Four spinless fermions in a box with a barrier, in one dimension

Four spinless fermions (ħ = m = 1) move in the continuum between hard walls at x = ±2, in the potential v(x) = 2χ[−0.5, 0.5], where χ is 1 on its interval and 0 elsewhere. They have the Rydberg-dressed repulsion w(r) = 2/[1 + r⁶]. E is the lowest level, and E′ the second level.

Bounds, including those on one-particle levels, are rounded outwards (lower ones down, upper ones up). Tabulated gaps come from the printed numbers.

The lowest one-particle levels are:
orbital | free wavenumber | energy to first order in v | certified at least
1 | (1/4)π | 0.308 + 0.950 | 0.997
2 | (1/2)π | 1.234 + 0.182 | 1.382
3 | (3/4)π | 2.776 + 0.650 | 3.593
4 | π | 4.935 + 0.500 | 5.394
5 | (5/4)π | 7.711 + 0.410 | 8.183
6 | (3/2)π | 11.103 + 0.606 | 11.724
Dropping w gives E ≥ 0.997 + 1.382 + 3.593 + 5.394 = 11.366.

A preliminary trial state gives E ≤ 15.29. Bazley's inequality w ≥ P[P(w + c)⁻¹P]⁻¹P − c holds for any projection P and shift c > 0. If P keeps the orbital products with energy under the cutoff 15.29 + 6c, all others stay at or above 15.29, and a finite matrix gives the bound. Projected singly, the pairs in the orbitals (1,2,3,4), even or odd under exchange, would trade means for harmonic means:
pair | number | ⟨w⟩ | 1/⟨1/(w + 0.3)⟩ − 0.3
(1,2) odd | 1 | 0.981 − 0.760 ≈ 0.221 | 0.095
(1,3) odd | 1 | 1.033 − 0.288 ≈ 0.745 | 0.340
(1,4) odd | 1 | 0.968 − 0.059 ≈ 0.909 | 0.407
(2,3) odd | 1 | 0.946 − 0.150 ≈ 0.796 | 0.297
(2,4) odd | 1 | 0.940 − 0.151 ≈ 0.789 | 0.264
(3,4) odd | 1 | 0.934 − 0.358 ≈ 0.576 | 0.171
First order is about 11.366 + 0.221 + 0.745 + 0.909 + 0.796 + 0.789 + 0.576 ≈ 15.402. The cutoff 17.09 keeps three states and gives 14.524. The best trial state's main configurations in the first eight orbitals have these uncertified weights.
orbitals | energy | in that matrix's lowest state | in the best trial state
(1,2,3,4) | 0.997 + 1.382 + 3.593 + 5.394 = 11.366 | 0.9937 | 0.9802
(1,2,4,5) | 0.997 + 1.382 + 5.394 + 8.183 = 15.956 | 0.0063 | 0.0145
(1,2,3,6) | 0.997 + 1.382 + 3.593 + 11.724 = 17.696 | left out | 0.0026
(2,3,4,5) | 1.382 + 3.593 + 5.394 + 8.183 = 18.552 | left out | 0.0013
(1,3,4,6) | 0.997 + 3.593 + 5.394 + 11.724 = 21.708 | left out | 0.0007
(1,2,5,6) | 0.997 + 1.382 + 8.183 + 11.724 = 22.286 | left out | 0.0002
all others | – | under 0.0005 | 0.0005

Rayleigh–Ritz gives upper bounds, and gaps are relative to w's effect, 3.92.
c | cutoff | states | lower | upper | gap | time
0.3 | 17.09 | 3 | 14.52 | 15.33 | 21% | 30 ms
1.5 | 24.29 | 12 | 15.234 | 15.290 | 1.4% | 40 ms
3 | 33.29 | 35 | 15.270 | 15.284 | 0.36% | 60 ms
5 | 45.29 | 85 | 15.2775 | 15.2829 | 0.14% | 90 ms
10 | 75.29 | 334 | 15.28176 | 15.28211 | 0.0089% | 0.19 s
20 | 135.29 | 1373 | 15.28192 | 15.28209 | 0.0043% | 1.8 s
At the fixed cutoff 75.29, c = 0.5 gives 15.28056, c = 5 gives 15.28161, c = 10 gives 15.28176 and c = 11 gives only the omitted states' 75.29 − 6 × 11 = 9.29. Altogether 15.28192 ≤ E ≤ 15.28209. Even without w, the enclosures of the orbital energies would leave a gap of 0.00016.

The same method encloses the other states.
state | bound without w | main orbitals and weight | lower | upper | minus E
second level | 14.155 | (1,2,3,5), 97% | 18.415294 | 18.415389 | [3.133204, 3.133469]
third level | 15.956 | (1,2,4,5), 94% | 20.27766 | 20.27779 | [4.99557, 4.99587]

Other repulsions give:
w | E | E′ − E
0.2/[1 + r⁶] | [11.77117, 11.77134] | [2.82625, 2.82653]
0.5/[1 + r⁶] | [12.36963, 12.36981] | [2.88126, 2.88156]
1/[1 + r⁶] | [13.35448, 13.35469] | [2.96950, 2.96987]
3/[1 + r⁶] | [17.15986, 17.16041] | [3.27943, 3.28052]